Replacing the long-range repulsion in butalene by a short-range lower bound

The molecule is C₆H₄, with the SMILES C1=CC2=C1C=C2. Its six carbons, numbered in that order, have one π orbital each, and the seven bonds are 1–2–3–4–5–6, 1–4 and 3–6. The Hamiltonian is H = −t Σ hᵢⱼ + U Σ nᵢ↑nᵢ↓ + Σ Vᵢⱼ(nᵢ − 1)(nⱼ − 1), where hᵢⱼ = Σσ (c†ᵢσ cⱼσ + h.c.) hops along a bond. Here t = 2.4 eV and U = 11.26 eV. The geometry is idealized as flat, with bonds of 1.4 Å and regular rings. The last sum has each pair of atoms once. At r Å apart, Vᵢⱼ is Ohno's form U/√(1 + (Ur/14.4)²) rounded to 0.01 eV, which at the shortest distances gives 7.59 eV at 1.40 Å, 6.11 eV at 1.98 Å and 4.68 eV at 2.80 Å.

E₀ is the lowest energy of this finite Pariser–Parr–Pople model with six π electrons. How much of the repulsion can a short-range model keep, while staying below it as an operator?

Bounds are rounded outwards (lower ones down, upper ones up), and the uniform repulsion W is rounded down. Errors come from the printed numbers.

Up to one-body terms the repulsion is ½Σᵢⱼ Vᵢⱼnᵢnⱼ, with Vᵢᵢ = U. Its rows for inequivalent atoms are:
atom 1: 11.26, 7.59, 6.11, 7.59, 4.68, 4.26
atom 3: 6.11, 7.59, 11.26, 7.59, 6.11, 7.59

Put xᵢ = nᵢ − 1, so that Σxᵢ = 0; all eigenvalues below are on such neutral vectors. If V − W is positive semidefinite on them, dropping ½x·(V − W)x can only lower the energy. This is Onsager's argument, and it leaves the repulsion W and a one-body potential. The simpler model's ground state, tried in the full H, also gives an upper bound. A uniform on-site W can be as large as V's least eigenvalue, 1.776 eV, whose charge pattern is (0.34, −0.34, 0.52, −0.52, 0.34, −0.34). With W = 1.77 eV, the dropped term's mean in H's numerical ground state is spread over V's eigenvectors as follows.

eigenvalue v | ⟨x²⟩ along it | ½(v − 1.77)⟨x²⟩
1.776 | 0.7745 | 0.002
3.250 | 0.4266 | 0.316
3.563 | 0.5570 | 0.499
5.984 | 0.2160 | 0.455
9.910 | 0.2408 | 0.980

A small semidefinite program then chooses, for each of two ranges, a W that is positive semidefinite on neutral vectors and makes that mean nearly least, and V − W ⪰ 0 is checked exactly after rounding. The table has one entry of each symmetry class where some W isn't 0.

atom or pair | V | W on-site | W up to one bond
1 | 11.26 | 2.56 | 6.58
3 | 11.26 | 0.80 | 2.85
1–2 | 7.59 | 0 | 3.33
1–4 | 7.59 | 0 | 1.05
3–4 | 7.59 | 0 | −0.37

Each interacting model's energy is certified by Cholesky factorization in every spin sector, in about 0.01 s. The best determinant found, which breaks spin symmetry with |n↑ − n↓| up to 0.37, gives −12.176 eV, which is 1.037 eV above the last row's upper bound. Errors are measured from that bound, as shares of this correlation energy.

W | largest eigenvalue of V − W | dropped term's mean in H's state | Σ⟨nᵢ↑nᵢ↓⟩ in the simpler model | E₀ ≥ | E₀ ≤ | lower bound's error
none (Hartree) | 9.91 | 4.213 | 1.50 | −18.377 | −12.038 | 498%
uniform on-site | 8.14 | 2.252 | 1.32 | −15.885 | −12.628 | 258%
on-site | 7.35 | 2.054 | 1.29 | −15.638 | −12.718 | 234%
up to one bond | 1.28 | 0.164 | 1.12 | −13.382 | −13.208 | 16%
all of V | 0.00 | 0.000 | 1.11 | −13.214 | −13.213 | –

Cutting V off in the fluctuations x, while keeping the one-body potential, isn't safe. Taking U alone or U and the bonds' Vᵢⱼ as W leaves least eigenvalues of −9.48 and −8.94 eV in V − W, and gives energies of about −7.820 and −23.961 eV, the first of which is above E₀.